Bounds on the charge gap of a C₁₂H₁₀ non-Kekulé diradical with two squares in the extended Hubbard model

The molecule is C₁₂H₁₀, with the SMILES [CH2]C1=CC(C2=C(C=C)C([CH2])=C2)=C1. Its 12 carbons, numbered in that order, have one π orbital each, and the 13 bonds are 1–2–…–8, 9–10, 2–12, 4–12, 5–11, 6–9 and 9–11. The Hamiltonian is H = −t Σ hᵢⱼ + U Σ nᵢ↑nᵢ↓ + V Σ (nᵢ − 1)(nⱼ − 1), where hᵢⱼ = Σσ (c†ᵢσ cⱼσ + h.c.) hops along a bond. Here t = 1, U = 4 and V = 1 on the bonds, so energies are in units of t.

E(N) is the lowest energy of this finite lattice model with N π electrons and any spin. We bound Δ = E(13) + E(11) − 2E(12), the model's ionization energy less its electron affinity.

Bounds are rounded outwards (lower ones down, upper ones up). Differences and percentages come from the printed numbers.

The Hückel levels are ±2.4761, ±2.0699, ±1.1933, ±1, ±0.4005 and 0 (twice), so 12 free electrons leave an open shell, with two in the two orbitals at 0. The interaction alone is least for occupations such as 111111111110, 111111111111 and 211111111111, with 11, 12 and 13 electrons. The graph is bipartite, so particle–hole symmetry gives E(13) = E(11) + 4.

energy | N = 11 | N = 12 | N = 13 | second difference
free electrons | −14.2796 | −14.2796 | −14.2796 | 0.0000
least interaction energy | 0 | 0 | 4 | 4
best determinant found (upper bounds) | −7.871 | −6.924 | −3.871 | 2.106
Lanczos vector (upper bounds) | −8.907 | −7.845 | −4.907 | 1.876

The Lanczos vectors have spins 1/2, 0 and 1/2. To prove Δ > 0, lower bounds on E(11) and E(13) must add up to more than 2×(−7.845) = −15.690. For each N we minimize ⟨H⟩ over moments for which ⟨A†B⟩ is a positive semidefinite matrix and ⟨A†(Σnᵢ − N)⟩ = 0, averaging over the symmetry (3↔12), and verify the dual solution in interval arithmetic. For N = 11 and 13 every multiplet has a member with total Sᶻ = ½, so that is fixed too. Rung 0 draws A and B from 1, cᵢσ, nᵢ, nᵢ↑nᵢ↓, cᵢ↑cᵢ↓ and the spins Sᵢ, and each later rung adds a family, all together with adjoints, spin-rotated images and i ↔ j.

rung | added | most moments | seconds | E(11) ≥ | E(12) ≥ | E(13) ≥ | Δ ≥ | Δ ≤
0 | – | 758 | 1.5 | −15.075 | −14.280 | −11.075 | −10.460 | 14.746
1 | nᵢ↓cᵢ↑ on the 12 atoms | 1092 | 2.6 | −12.407 | −10.841 | −8.407 | −5.124 | 7.868
2 | c†ᵢσ cⱼσ′ and cᵢσ cⱼσ′ on the 13 bonds | 2954 | 33 | −10.719 | −9.293 | −6.719 | −1.748 | 4.772
3 | Sᶻᵢcⱼ↑ + S⁻ᵢcⱼ↓ on the 13 bonds | 4102 | 68 | −10.128 | −8.625 | −6.128 | −0.566 | 3.436

No rung decides the sign of Δ, which the trial states put at 1.876. The last brackets on the three energies are 1.221, 0.780 and 1.221 wide, which makes that on Δ 4.002 wide, or 213% of the trial states' |Δ|.

Rung 2 gives these bounds when it is told less about the sector.

rung 2 with | E(11) ≥ | E(12) ≥ | E(13) ≥ | Δ ≥ | Δ ≤
no condition on Sᶻ | −10.784 | −9.293 | −6.784 | −1.878 | 4.772
only ⟨Σnᵢ⟩ = N | −10.784 | −9.293 | −6.784 | −1.878 | 4.772

These are some of the last rung's uncertified moments, with the symmetry-averaged trial states' in brackets.

moment | N = 11 | N = 12 | N = 13
⟨n₁⟩ | 0.923 (0.976) | 1.000 (1.000) | 1.077 (1.024)
⟨n₂⟩ | 0.939 (0.989) | 1.000 (1.000) | 1.061 (1.011)
⟨n₃⟩ | 0.906 (0.981) | 1.000 (1.000) | 1.094 (1.019)
⟨n₄⟩ | 0.921 (0.972) | 1.000 (1.000) | 1.079 (1.028)
⟨n₅⟩ | 0.924 (0.964) | 1.000 (1.000) | 1.076 (1.036)
⟨n₆⟩ | 0.891 (0.675) | 1.000 (1.000) | 1.109 (1.325)
⟨n₇⟩ | 0.926 (0.930) | 1.000 (1.000) | 1.074 (1.070)
Σ⟨nᵢ↑nᵢ↓⟩ | 1.068 (1.210) | 1.418 (1.365) | 2.068 (2.210)

For other values of V rung 2 gives:

V | E(11) | E(12) | E(13) | Δ ≥ | trial Δ | Δ ≤
0 | [−9.344, −7.835] | [−8.010, −6.766] | [−5.344, −3.835] | −1.156 | 1.862 | 4.350
0.5 | [−9.958, −8.309] | [−8.579, −7.267] | [−5.958, −4.309] | −1.382 | 1.916 | 4.540
2 | [−13.365, −11.102] | [−11.808, −9.410] | [−9.365, −7.102] | −3.910 | 0.616 | 5.412
4 | [−31.542, −30.516] | [−30.716, −30.477] | [−27.542, −26.516] | 1.870 | 3.922 | 4.400